Ground-state bootstrap of an anharmonic well in a magnetic field

A spinless particle of unit mass and charge moves in ℝ², with ħ = 1, in a uniform field B = 3 across the plane. H = ½(p − A)² + V, with A = ½B(−y, x) and
  V = −3(x² + y²) + 0.25(x² + y²)² + 0.5(x² + y²)³ − 2x².
Bound the ground energy E₀ on both sides.

Bounds, including those on V and trial energies, are rounded outwards (lower ones down, upper ones up). Widths, growth factors and percentages come from the printed numbers, and keep two significant digits.

Expanded,
  H = 0.5p_x² + 0.5p_y² − 1.5xp_y + 1.5yp_x + 0.5x⁶ + 1.5x⁴y² + 1.5x²y⁴ + 0.5y⁶ + 0.25x⁴ + 0.5x²y² + 0.25y⁴ − 3.875x² − 1.875y².
Means are averaged over the symmetries (x, y) → (−x, −y); y → −y with complex conjugation. The equations of motion are
  i[H, x] = p_x + 1.5y
  i[H, y] = p_y − 1.5x
  i[H, p_x] = 1.5p_y − 3x⁵ − 6x³y² − 3xy⁴ − x³ − xy² + 7.75x
  i[H, p_y] = −1.5p_x − 3x⁴y − 6x²y³ − 3y⁵ − x²y − y³ + 3.75y
and stationarity gives
  O = xy: ⟨xp_y⟩ + ⟨yp_x⟩ − 1.5⟨x²⟩ + 1.5⟨y²⟩ = 0
  O = xp_x: ⟨p_x²⟩ + 1.5⟨xp_y⟩ + 1.5⟨yp_x⟩ − 3⟨x⁶⟩ − 6⟨x⁴y²⟩ − 3⟨x²y⁴⟩ − ⟨x⁴⟩ − ⟨x²y²⟩ + 7.75⟨x²⟩ = 0
  O = yp_y: ⟨p_y²⟩ − 1.5⟨xp_y⟩ − 1.5⟨yp_x⟩ − 3⟨x⁴y²⟩ − 6⟨x²y⁴⟩ − 3⟨y⁶⟩ − ⟨x²y²⟩ − ⟨y⁴⟩ + 3.75⟨y²⟩ = 0
No operator lowers the ground energy, so ⟨O†[H, O]⟩ ≥ 0:
  O = x − iy: −⟨xp_y⟩ + ⟨yp_x⟩ + 1.5⟨x²⟩ + 1.5⟨y²⟩ + 1 ≥ 0
  O = p_x + ip_y: −1.5⟨p_x²⟩ − 1.5⟨p_y²⟩ + 3⟨x⁵p_y⟩ − 3⟨x⁴yp_x⟩ + 6⟨x³y²p_y⟩ − 6⟨x²y³p_x⟩ + 3⟨xy⁴p_y⟩ − 3⟨y⁵p_x⟩ + ⟨x³p_y⟩ − ⟨x²yp_x⟩ + ⟨xy²p_y⟩ − ⟨y³p_x⟩ − 7.75⟨xp_y⟩ + 3.75⟨yp_x⟩ + 9⟨x⁴⟩ + 18⟨x²y²⟩ + 9⟨y⁴⟩ + 2⟨x²⟩ + 2⟨y²⟩ − 5.75 ≥ 0
  O = p_x − ip_y: 1.5⟨p_x²⟩ + 1.5⟨p_y²⟩ − 3⟨x⁵p_y⟩ + 3⟨x⁴yp_x⟩ − 6⟨x³y²p_y⟩ + 6⟨x²y³p_x⟩ − 3⟨xy⁴p_y⟩ + 3⟨y⁵p_x⟩ − ⟨x³p_y⟩ + ⟨x²yp_x⟩ − ⟨xy²p_y⟩ + ⟨y³p_x⟩ + 7.75⟨xp_y⟩ − 3.75⟨yp_x⟩ + 9⟨x⁴⟩ + 18⟨x²y²⟩ + 9⟨y⁴⟩ + 2⟨x²⟩ + 2⟨y²⟩ − 5.75 ≥ 0
  O = p_x − ix: −⟨p_x²⟩ + 1.5⟨xp_y⟩ − 1.5⟨yp_x⟩ − 3⟨x⁶⟩ − 6⟨x⁴y²⟩ − 3⟨x²y⁴⟩ + 6.5⟨x⁴⟩ + 8⟨x²y²⟩ + 1.5⟨y⁴⟩ + 9.25⟨x²⟩ + 0.5⟨y²⟩ − 3.375 ≥ 0
  O = p_y − iy: −⟨p_y²⟩ + 1.5⟨xp_y⟩ − 1.5⟨yp_x⟩ − 3⟨x⁴y²⟩ − 6⟨x²y⁴⟩ − 3⟨y⁶⟩ + 1.5⟨x⁴⟩ + 8⟨x²y²⟩ + 6.5⟨y⁴⟩ + 0.5⟨x²⟩ + 5.25⟨y²⟩ − 1.375 ≥ 0
Products of x and p are Weyl-ordered.

The lowest Landau level and V ≥ −5.325, which a sum of squares proves, give E₀ ≥ −3.825. With mixed moments, H equals −2.35 + Σ v†Gv, where the positive pivots of G's Gaussian elimination show that it is a sum of squares:
  v = (y², x², 1), G = [0.534, 0.718, −1.0465; 0.718, 1.222, −1.7365; −1.0465, −1.7365, 2.535], pivots ≈ 0.53, 0.26, 0.061
    v†Gv = 1.222x⁴ + 1.436x²y² + 0.534y⁴ − 3.473x² − 2.093y² + 2.535
  v = (p_y, ip_x, iy³, ix²y, x³, iy, x), G = [0.5, −0.245, −0.414, −0.703, 0, −0.237, −0.75; −0.245, 0.5, 0, 0, 0.433, 0.75, −0.052; −0.414, 0, 0.5, 0.75, −0.232, −0.142, 0.845; −0.703, 0, 0.75, 1.5, −0.394, −0.468, 1.44; 0, 0.433, −0.232, −0.394, 0.5, 0.724, −0.486; −0.237, 0.75, −0.142, −0.468, 0.724, 1.46, −0.346; −0.75, −0.052, 0.845, 1.44, −0.486, −0.346, 1.6], pivots ≈ 0.50, 0.38, 0.049, 0.19, 0.0065, 0.026, 0.0015
    v†Gv = 0.5p_x² + 0.5p_y² − 1.5xp_y + 1.5yp_x + 0.5x⁶ + 1.5x⁴y² + 1.5x²y⁴ + 0.5y⁶ − 0.972x⁴ − 0.936x²y² − 0.284y⁴ − 0.402x² + 0.218y² − 0.185
So E₀ ≥ −2.35.

By themselves, squares O†O with O above weight 3 add nothing, since their leading terms can't cancel. They count in the rows that impose both ⟨O†O⟩ ≥ 0 and ⟨O†[H, O]⟩ ≥ 0. The weights are 1 for x and y and 3 for each momentum. The table has the least and greatest ⟨H⟩ that the constraints allow, for all O up to a weight, from exactly checked semidefinite duals. The width between them is relative to E₀ − min V ≈ 3.95.

constraints | free moments | lower | upper | width | seconds
squares only | 17 | −2.27 | none | — | 0.02
both, weight 3 | 17 | −2.23 | 0.17 | 0.61 | 0.06
both, weight 4 | 30 | −1.475 | −0.54 | 0.24 | 0.08
both, weight 5 | 46 | −1.400 | −1.06 | 0.086 | 0.2
both, weight 6 | 63 | −1.37912 | −1.288 | 0.023 | 0.8
both, weight 7 | 87 | −1.37880229 | −1.357 | 0.0055 | 3
both, weight 8 | 117 | −1.37880208 | −1.360 | 0.0048 | 11
both, weight 9 | 147 | −1.37880207 | −1.37880196 | 2.8×10⁻⁸ | 46

A trial state with 46 oscillator states a mode gives E₀ ≤ −1.37880206. With constraints left out at weight 7, each bound's distance from the opposite end of the best interval, [−1.37880207, −1.37880206], grows by the factor in brackets:

restriction | lower | upper
momenta appear in no product | −1.55 (×7.4×10⁵) | −0.28 (×50)
no product of two momenta | −1.3816 (×12000) | −1.27 (×5.0)
no O above weight 3 mixes variables | −1.434 (×2.4×10⁵) | −0.82 (×26)
⟨O†[H, O]⟩ ≥ 0 only to weight 6, stationarity kept | −1.378824 (×95) | −1.350 (×1.3)
⟨O†O⟩ only to weight 6 | −1.378816 (×61) | −1.338 (×1.9)

With ⟨H⟩ at most the trial state's energy, the constraints bound other means, beside uncertified values.

mean of | certified at weight 7 | an optimum with squares only
L = xp_y − yp_x | [1.50069, 1.50073] | 1.78
x² + y² | [1.32815, 1.32816] | 1.51
x² − y² | [0.83863, 0.83865] | 1.08
(x² + y²)² | [2.20574, 2.20577] | 2.28

The trial states (x + iy)ᵐ exp(−(x² + y²)/4v) have energies
  m = 0: 0.25/v − 5.75v + 2v² + 24v³ ≤ −0.068 at v = 0.31
  m = 1: 0.5/v − 1.5 − 11.5v + 6v² + 96v³ ≤ −0.503 at v = 0.24
  m = 2: 0.75/v − 3 − 17.25v + 12v² + 240v³ ≤ −0.300 at v = 0.2
At B = 0, weight 7 and a trial state put the ground energy in [−1.880465, −1.880463], so the diamagnetic shift is in [0.50166093, 0.50166294]. Keeping the zero-field state adds B²⟨x² + y²⟩/8 ≈ 1.374, which is 170% above the shift's upper bound. In other fields, at weight 7:

B | E₀ | ⟨xp_y − yp_x⟩
1.5 | [−1.67988, −1.67930] | [0.4639, 0.4676]
4.5 | [−0.9756, −0.9660] | [2.480, 2.567]
6 | [−0.5032, −0.4961] | [3.538, 3.577]